Local energies for hard-core bosons on a graph of six sites and ten bonds

The bonds ⟨ij⟩ are 1–2, 1–3, 2–3, 2–4, 2–5, 3–4, 3–5, 3–6, 4–5, 5–6. N bosons, at most one to a site, have H = Σ [V nᵢnⱼ − t(bᵢ†bⱼ + bⱼ†bᵢ)]. Enclose the lowest eigenvalue E₀ for
  (a) N = 3; t = 3 on 1–2, 2–5, 5–6 and 2 elsewhere; V = −1 on 1–3, 3–6, 1 on 2–4, 3–4, 4–5 and 2 elsewhere
  (b) N = 3; t = 1 on 1–2, 5–6, 3 on 1–3, 2–4, 3–6, 4–5 and 2 elsewhere; V = −4 on 3–4, 8 on 2–3, 2–5, 3–5 and −1 elsewhere

Bounds are rounded outwards (lower ones down, upper ones up). Percentages come from the rounded numbers as printed.

(a) No off-diagonal element is positive, so by Perron–Frobenius some ground state is nonnegative and has every symmetry. Up to the site permutation (1 6)(2 5), the amplitudes (with their weights) are ψ₁ on 111000 (2), ψ₂ on 110100 (2), ψ₃ on 110010 (2), ψ₄ on 110001 (2), ψ₅ on 101100 (2), ψ₆ on 101010 (2), ψ₇ on 101001 (1), ψ₈ on 100110 (2), ψ₉ on 100101 (1), ψ₁₀ on 011100 (2), ψ₁₁ on 011010 (1), ψ₁₂ on 010110 (1). The weight w counts the configurations that share an amplitude. H is symmetric for the squared norm Σ wψ², and ⟨H⟩ = Σ wψ(Hψ)/Σ wψ². On the amplitudes, H acts as
  (Hψ)₁ = 3ψ₁ − 2ψ₂ − 2ψ₃ − 2ψ₄ − 2ψ₅ − 3ψ₆
  (Hψ)₂ = −2ψ₁ + 3ψ₂ − 2ψ₃ − 2ψ₅ − 3ψ₈ − 2ψ₁₀
  (Hψ)₃ = −2ψ₁ − 2ψ₂ + 4ψ₃ − 3ψ₄ − 2ψ₆ − 2ψ₈ − 2ψ₁₁
  (Hψ)₄ = −2ψ₁ − 3ψ₃ − ψ₄ − 2ψ₆ − 2ψ₇ − 2ψ₉
  (Hψ)₅ = −2ψ₁ − 2ψ₂ − 2ψ₆ − 2ψ₈ − 2ψ₉ − 3ψ₁₀
  (Hψ)₆ = −3ψ₁ − 2ψ₃ − 2ψ₄ − 2ψ₅ + ψ₆ − 3ψ₇ − 2ψ₈ − 3ψ₁₁
  (Hψ)₇ = −4ψ₄ − 6ψ₆ − 2ψ₇ − 2ψ₉
  (Hψ)₈ = −3ψ₂ − 2ψ₃ − 2ψ₅ − 2ψ₆ + ψ₈ − 3ψ₉ − 2ψ₁₀ − 3ψ₁₂
  (Hψ)₉ = −4ψ₄ − 4ψ₅ − 2ψ₇ − 6ψ₈
  (Hψ)₁₀ = −2ψ₂ − 3ψ₅ − 2ψ₈ + ψ₁₀ − 2ψ₁₁ − 2ψ₁₂
  (Hψ)₁₁ = −4ψ₃ − 6ψ₆ − 4ψ₁₀ + 6ψ₁₁ − 2ψ₁₂
  (Hψ)₁₂ = −6ψ₈ − 4ψ₁₀ − 2ψ₁₁ + 4ψ₁₂
The row sums are −8, −8, −9, −12, −13, −16, −14, −16, −16, −10, −10, −8, so E₀ ≥ −16 (Gershgorin).

For any positive ψ, the lowest level is a weighted average of the entry-by-entry ratios Hψ/ψ, as the overlap of ψ with that nonnegative ground state shows. So the least ratio is a lower bound (Barta), while ⟨H⟩ is an upper bound. ψ = (3, 3, 3, 4, 4, 5, 6, 5, 6, 3, 4, 3) gives Hψ = (−34, −32, −40, −53, −53, −66, −70, −61, −74, −39, −36, −38), with ratios of about −11.33, −10.67, −13.33, −13.25, −13.25, −13.2, −11.67, −12.2, −12.33, −13, −9, −12.67. The least gives E₀ ≥ −40/3 ≥ −13.3334, and ⟨H⟩ = (−204 − 192 − 240 − 424 − 424 − 660 − 420 − 610 − 444 − 234 − 144 − 114)/(18 + 18 + 18 + 32 + 32 + 50 + 36 + 50 + 36 + 18 + 16 + 9) = −1370/111 ≤ −12.3423.

ψ = (9, 8, 9, 12, 12, 15, 16, 14, 17, 9, 10, 9) gives Hψ = (−100, −96, −112, −153, −153, −184, −204, −178, −212, −109, −120, −104), with ratios of about −11.11, −12, −12.44, −12.75, −12.75, −12.27, −12.75, −12.71, −12.47, −12.11, −12, −11.56. The least gives E₀ ≥ −51/4 = −12.75, and ⟨H⟩ = (−1800 − 1536 − 2016 − 3672 − 3672 − 5520 − 3264 − 4984 − 3604 − 1962 − 1200 − 936)/(162 + 128 + 162 + 288 + 288 + 450 + 256 + 392 + 289 + 162 + 100 + 81) ≤ −12.3879.

Hence −12.75 ≤ E₀ ≤ −12.3879, a gap of 3.5% of the trial energy's depth below the best unsymmetrized configuration (at −2). Numerically (uncertified) E₀ ≈ −12.4018, so the lower bound has 96% of the slack.

(b) Now
  (Hψ)₁ = 6ψ₁ − 2ψ₂ − 2ψ₃ − 3ψ₄ − 3ψ₅ − 2ψ₆
  (Hψ)₂ = −2ψ₁ − 2ψ₂ − 3ψ₃ − 2ψ₅ − 2ψ₈ − 3ψ₁₀
  (Hψ)₃ = −2ψ₁ − 3ψ₂ + 7ψ₃ − ψ₄ − 2ψ₆ − 3ψ₈ − 3ψ₁₁
  (Hψ)₄ = −3ψ₁ − ψ₃ − 3ψ₄ − 3ψ₆ − 2ψ₇ − 3ψ₉
  (Hψ)₅ = −3ψ₁ − 2ψ₂ − 5ψ₅ − 3ψ₆ − 2ψ₈ − 3ψ₉ − ψ₁₀
  (Hψ)₆ = −2ψ₁ − 2ψ₃ − 3ψ₄ − 3ψ₅ + 7ψ₆ − ψ₇ − 2ψ₈ − ψ₁₁
  (Hψ)₇ = −4ψ₄ − 2ψ₆ − 2ψ₇ − 2ψ₉
  (Hψ)₈ = −2ψ₂ − 3ψ₃ − 2ψ₅ − 2ψ₆ − ψ₈ − ψ₉ − 3ψ₁₀ − ψ₁₂
  (Hψ)₉ = −6ψ₄ − 6ψ₅ − 2ψ₇ − 2ψ₈
  (Hψ)₁₀ = −3ψ₂ − ψ₅ − 3ψ₈ + ψ₁₀ − 3ψ₁₁ − 2ψ₁₂
  (Hψ)₁₁ = −6ψ₃ − 2ψ₆ − 6ψ₁₀ + 24ψ₁₁ − 2ψ₁₂
  (Hψ)₁₂ = −2ψ₈ − 4ψ₁₀ − 2ψ₁₁ + 6ψ₁₂
The row sums are −6, −14, −7, −15, −19, −7, −10, −15, −16, −11, 8, −2, so E₀ ≥ −19.

ψ = (3, 4, 3, 5, 6, 3, 4, 4, 6, 3, 2, 2) gives Hψ = (−35, −52, −26, −62, −85, −38, −46, −56, −82, −37, 2, −12), with ratios of about −11.67, −13, −8.67, −12.4, −14.17, −12.67, −11.5, −14, −13.67, −12.33, 1, −6. The least gives E₀ ≥ −85/6 ≥ −14.1667, and ⟨H⟩ = (−210 − 416 − 156 − 620 − 1020 − 228 − 184 − 448 − 492 − 222 + 4 − 24)/(18 + 32 + 18 + 50 + 72 + 18 + 16 + 32 + 36 + 18 + 4 + 4) = −2008/159 ≤ −12.6289.

ψ = (8, 11, 6, 12, 19, 8, 9, 11, 17, 7, 3, 3) gives Hψ = (−95, −137, −77, −159, −245, −99, −116, −146, −226, −93, −28, −38), with ratios of about −11.875, −12.45, −12.83, −13.25, −12.89, −12.375, −12.89, −13.27, −13.29, −13.29, −9.33, −12.67. The least gives E₀ ≥ −226/17 ≥ −13.2942, and ⟨H⟩ = (−1520 − 3014 − 924 − 3816 − 9310 − 1584 − 1044 − 3212 − 3842 − 1302 − 84 − 114)/(128 + 242 + 72 + 288 + 722 + 128 + 81 + 242 + 289 + 98 + 9 + 9) ≤ −12.8968.

Hence −13.2942 ≤ E₀ ≤ −12.8968, a gap of 5.0% of the trial energy's depth below the best unsymmetrized configuration (at −5). Numerically E₀ ≈ −12.9097, so the lower bound has 97% of the slack.